The anatomy of a DQG certificate for H₂SiPH₂⁻ with P–H at 1.7 Å, (10e, 10o)

The model geometry is Cs, with these bond lengths in Å: Si–P 2.38; Si–H1, Si–H2 1.55; P–H3, P–H4 1.43. Angles: H1–Si–P 91°, H3–P–Si 97°. Dihedrals: H1–Si–P–H3 180°, H2–Si–P–H3 −88°. From there P–H3 and P–H4 are set to 1.7 Å, the pieces moving rigidly. H is the Coulomb Hamiltonian of 10 electrons in the 10 natural orbitals of a ¹A′ CASSCF/def2-SVP solution, with 12 inner orbitals (10 a′, 2 a″) kept full. This finite model is defined by its integrals in double precision, and its lower bounds say nothing about the continuum.

Orbitals (Cs labels; main atomic weights):
1 (a′): σ(Si–P, Si–H); Si 3p 40%, H1/H2 1s 26%, P 3p 24%
2 (a′): σ(Si–P); Si 3p 31%, P 3p 30%, H1/H2 1s 25%
3 (a″): σ(Si–H); H1/H2 1s 60%, Si 3p 37%
4 (a′): σ(P–H); P 3p 48%, H3/H4 1s 48%
5 (a″): σ(P–H); H3/H4 1s 56%, P 3p 41%
6 (a″): σ*(P–H); P 3p 52%, H3/H4 1s 44%
7 (a′): σ*(P–H); H3/H4 1s 48%, P 3p 41%
8 (a′): σ*(Si–P, Si–H); H1/H2 1s 35%, Si 3p 30%, Si 3s 23%
9 (a″): σ*(Si–H); Si 3p 54%, H1/H2 1s 35%
10 (a′): σ*(Si–P); Si 3p 58%, P 3p 19%, non-valence 12%

The determinant Φ with occupations |2222200000⟩ lies at −631.7290 hartree. E is H's lowest singlet eigenvalue, in millihartree (mEh) from there, and −E will be called the correlation energy. Which spin and symmetry blocks of the D, Q and G conditions carry the lower bound, and which squares hold its slack?

Energy bounds are rounded outwards (lower ones down, upper ones up). The gaps and percentages that follow come from the printed numbers, except the channels' shares in Φ and Ψ, which are rounded to add up to 100%.

⟨H⟩ is linear in the one- and two-electron density matrices (the moments), so its minimum under conditions that every state obeys is a lower bound, here certified in interval arithmetic. The minimizing moments are called the optimum. With annihilators a, occupations n = a†a and their total N, ⟨B†B⟩ ≥ 0 for any linear combination B of monomials aa (D), a†a† (Q) or a†a (G). The moments are spin-invariant, and obey the sum rules ⟨X(N − 10)⟩ = ⟨XS_z⟩ = 0 for X = 1 or a†a. So the 10 electrons form 15 singlet and 30 triplet pairs, as do the 10 holes. The singlet operators are P(p,q) = (a_p↑a_q↓ + a_q↑a_p↓)/√2, P(p,p) = a_p↑a_p↓ and C(p,q) = (a†_p↑a_q↑ + a†_p↓a_q↓)/√2, and the triplets are represented by R(p,q) = a_p↑a_q↑ and M(p,q) = a†_p↑a_q↓. Each condition thus splits into a singlet and a triplet channel, which are matrices with a row for each operator.

Full CI (9,772 ¹A′ functions) gives a state Ψ with the leading weights |2222200000⟩ 0.922, |2221111000⟩ 0.020, |2222020000⟩ 0.0083, |2220202000⟩ 0.0066, |2222002000⟩ 0.0044, |1212200110⟩ 0.0038 and occupations 1.983, 1.978, 1.976, 1.954, 1.949, 0.050, 0.049, 0.022, 0.021, 0.019. Ψ proves E ≤ −84.97 and is numerically exact, so a lower bound's gap to that is its own slack. DQG gives E ≥ −92.83 in 1.3 s, a gap of 7.86 mEh, or 9.3% of the correlation energy.

The multipliers found write H − L = Σ w B†B, with L the bound and w ≥ 0 in mEh, up to the sum rules and the spin average. So in Φ the squares add up to −L = 92.83 mEh. These are the largest, with the leading terms of each normalized B (all such details are uncertified).
block | terms of B that annihilate Φ | its other terms | w | ⟨B†B⟩ in Φ | product
G singlet A′ | 0.54 C(5,6) + 0.53 C(4,7) − 0.29 C(2,10) + … | −0.13 C(5,5) + 0.13 C(2,2) + 0.12 C(1,1) + 0.11 C(6,5) − 0.10 C(4,4) + … | 668 | 0.031 | 20.7
G triplet A′ | 0.66 M(3,9) + 0.49 M(1,8) − 0.42 M(2,8) + … | −0.08 M(9,3) − 0.06 M(8,1) + 0.04 M(8,2) + 0.04 M(10,2) − 0.02 M(6,3) + … | 638 | 0.014 | 8.93
G triplet A′ | 0.55 M(4,7) + 0.53 M(5,6) − 0.26 M(1,2) + … | −0.11 M(6,5) − 0.10 M(7,4) + 0.04 M(10,2) + 0.02 M(10,1) + 0.02 M(7,2) + … | 343 | 0.025 | 8.58
G singlet A″ | 0.47 C(5,7) + 0.43 C(4,6) − 0.36 C(6,7) + … | 0.07 C(7,5) + 0.06 C(6,4) − 0.01 C(10,3) + … | 760 | 0.0083 | 6.31
That is 48% of the sum.

In Ψ they add up to the gap, and the bound would be exact if every B annihilated Ψ. These are the largest there.
block | terms of B that annihilate Φ | its other terms | w | ⟨B†B⟩ in Ψ | product
G singlet A′ | 0.32 C(7,7) − 0.29 C(8,8) − 0.29 C(9,9) + … | −0.32 C(3,3) + 0.29 C(5,5) + 0.27 C(4,4) − 0.16 C(1,1) − 0.08 C(2,2) + … | 1128 | 0.00049 | 0.553
G singlet A″ | 0.50 C(2,5) + 0.37 C(1,5) + 0.35 C(6,10) + … | −0.01 C(6,1) | 67.0 | 0.0064 | 0.429
G singlet A′ | 0.54 C(5,6) + 0.53 C(4,7) − 0.29 C(2,10) + … | −0.13 C(5,5) + 0.13 C(2,2) + 0.12 C(1,1) + 0.11 C(6,5) − 0.10 C(4,4) + … | 668 | 0.00052 | 0.347
G triplet A′ | 0.55 M(4,7) + 0.53 M(5,6) − 0.26 M(1,2) + … | −0.11 M(6,5) − 0.10 M(7,4) + 0.04 M(10,2) + 0.02 M(10,1) + 0.02 M(7,2) + … | 343 | 0.00090 | 0.309
That is 21% of the sum.

Each channel's share of those two sums, over all its squares before rounding, and the bound without it:
channel | rows | in Φ | in Ψ | E ≥ without it | factor on the gap
D singlet | 55 | 9% | 7% | −95.14 | ×1.29
D triplet | 45 | < 1% | 5% | −92.99 | ×1.02
Q singlet | 55 | 10% | 10% | −95.42 | ×1.33
Q triplet | 45 | < 1% | 2% | −92.91 | ×1.01
G singlet | 100 | 47% | 55% | −795 | ×90.3
G triplet | 100 | 34% | 21% | −103.99 | ×2.42

Without the G singlet, the optimum violates G, for example on orbitals 3 [σ(Si–H)], 5 [σ(P–H)] and 7 [σ*(P–H)]. Take B₁ = n₃↑, B₂ = n₅↓ and B₃ = n₇↓.
rounded mean of | Ψ | optimum
B₁†B₁ = n₃↑ | 0.988 | 0.523
B₂†B₂ = n₅↓ | 0.974 | 0.511
B₃†B₃ = n₇↓ | 0.024 | 0.492
B₁†B₂ = n₃↑n₅↓ | 0.963 | 0.496
B₁†B₃ = n₃↑n₇↓ | 0.024 | 0.472
B₂†B₃ = n₅↓n₇↓ | 0.014 | 0.021
For B = B₁ − B₂ − B₃, the last column gives ⟨B†B⟩ = 0.523 + 0.511 + 0.492 − 2×0.496 − 2×0.472 + 2×0.021 = −0.368, against 0.040 in Ψ.

Without the G triplet, the optimum violates G, for example on orbitals 4, 5 [σ(P–H)] and 6, 7 [σ*(P–H)]. Take B₁ = a†₆↑a₅↓, B₂ = a†₅↑a₆↓ and B₃ = a†₄↑a₇↓.
rounded mean of | Ψ | optimum
B₁†B₁ = n₅↓(1−n₆↑) = n₅↓ − n₅↓n₆↑ | 0.964 | 0.971
B₂†B₂ = (1−n₅↑)n₆↓ = n₆↓ − n₅↑n₆↓ | 0.015 | 0.021
B₃†B₃ = (1−n₄↑)n₇↓ = n₇↓ − n₄↑n₇↓ | 0.013 | 0.021
B₁†B₂ = a†₅↓a₆↑a†₅↑a₆↓ = −a†₅↑a†₅↓a₆↓a₆↑ | 0.092 | 0.150
B₁†B₃ = a†₅↓a₆↑a†₄↑a₇↓ = −a†₄↑a†₅↓a₇↓a₆↑ | 0.070 | 0.090
B₂†B₃ = a†₆↓a₅↑a†₄↑a₇↓ = −a†₄↑a†₆↓a₇↓a₅↑ | 0.013 | −0.001
For B = B₁ − 4B₂ − 2B₃, the last column gives ⟨B†B⟩ = 0.971 + 16×0.021 + 4×0.021 − 8×0.150 − 4×0.090 − 16×0.001 = −0.185, against 0.448 in Ψ.

Without the Q singlet, the optimum violates Q, for example on orbitals 2 [σ(Si–P)], 5 [σ(P–H)] and 6 [σ*(P–H)]. Take B₁ = a†₆↑a†₆↓, B₂ = a†₅↑a†₅↓ and B₃ = a†₂↑a†₂↓.
rounded mean of | Ψ | optimum
B₁†B₁ = (1−n₆↑)(1−n₆↓) = 1 − n₆↑ − n₆↓ + n₆↑n₆↓ | 0.963 | 0.964
B₂†B₂ = (1−n₅↑)(1−n₅↓) = 1 − n₅↑ − n₅↓ + n₅↑n₅↓ | 0.014 | 0.013
B₃†B₃ = (1−n₂↑)(1−n₂↓) = 1 − n₂↑ − n₂↓ + n₂↑n₂↓ | 0.005 | 0.005
B₁†B₂ = a₆↓a₆↑a†₅↑a†₅↓ = a†₅↑a†₅↓a₆↓a₆↑ | −0.092 | −0.115
B₁†B₃ = a₆↓a₆↑a†₂↑a†₂↓ = a†₂↑a†₂↓a₆↓a₆↑ | −0.011 | −0.029
B₂†B₃ = a₅↓a₅↑a†₂↑a†₂↓ = a†₂↑a†₂↓a₅↓a₅↑ | 0.002 | −0.005
For B = B₁ + 5B₂ + 4B₃, the last column gives ⟨B†B⟩ = 0.964 + 25×0.013 + 16×0.005 − 10×0.115 − 8×0.029 − 40×0.005 = −0.213, against 0.465 in Ψ.

Without the D singlet, the optimum violates D, for example on orbitals 5 [σ(P–H)] and 6 [σ*(P–H)]. Take B₁ = a₅↓a₅↑ and B₂ = a₆↓a₆↑.
rounded mean of | Ψ | optimum
B₁†B₁ = n₅↑n₅↓ | 0.963 | 0.967
B₂†B₂ = n₆↑n₆↓ | 0.013 | 0.011
B₁†B₂ = a†₅↑a†₅↓a₆↓a₆↑ | −0.092 | −0.118
In the last column the cross term's size exceeds the Cauchy–Schwarz limit √(0.967×0.011) = 0.103. For B = B₁ + 7B₂, ⟨B†B⟩ = 0.967 + 49×0.011 − 14×0.118 = −0.146, against 0.312 in Ψ.

Dropping a single symmetry block of G gives these lower bounds, and factors on the gap.
symmetry | rows | singlet | triplet
A′ | 52 | −791 (×89.8) | −103.76 (×2.39)
A″ | 48 | −106.2 (×2.70) | −95.00 (×1.28)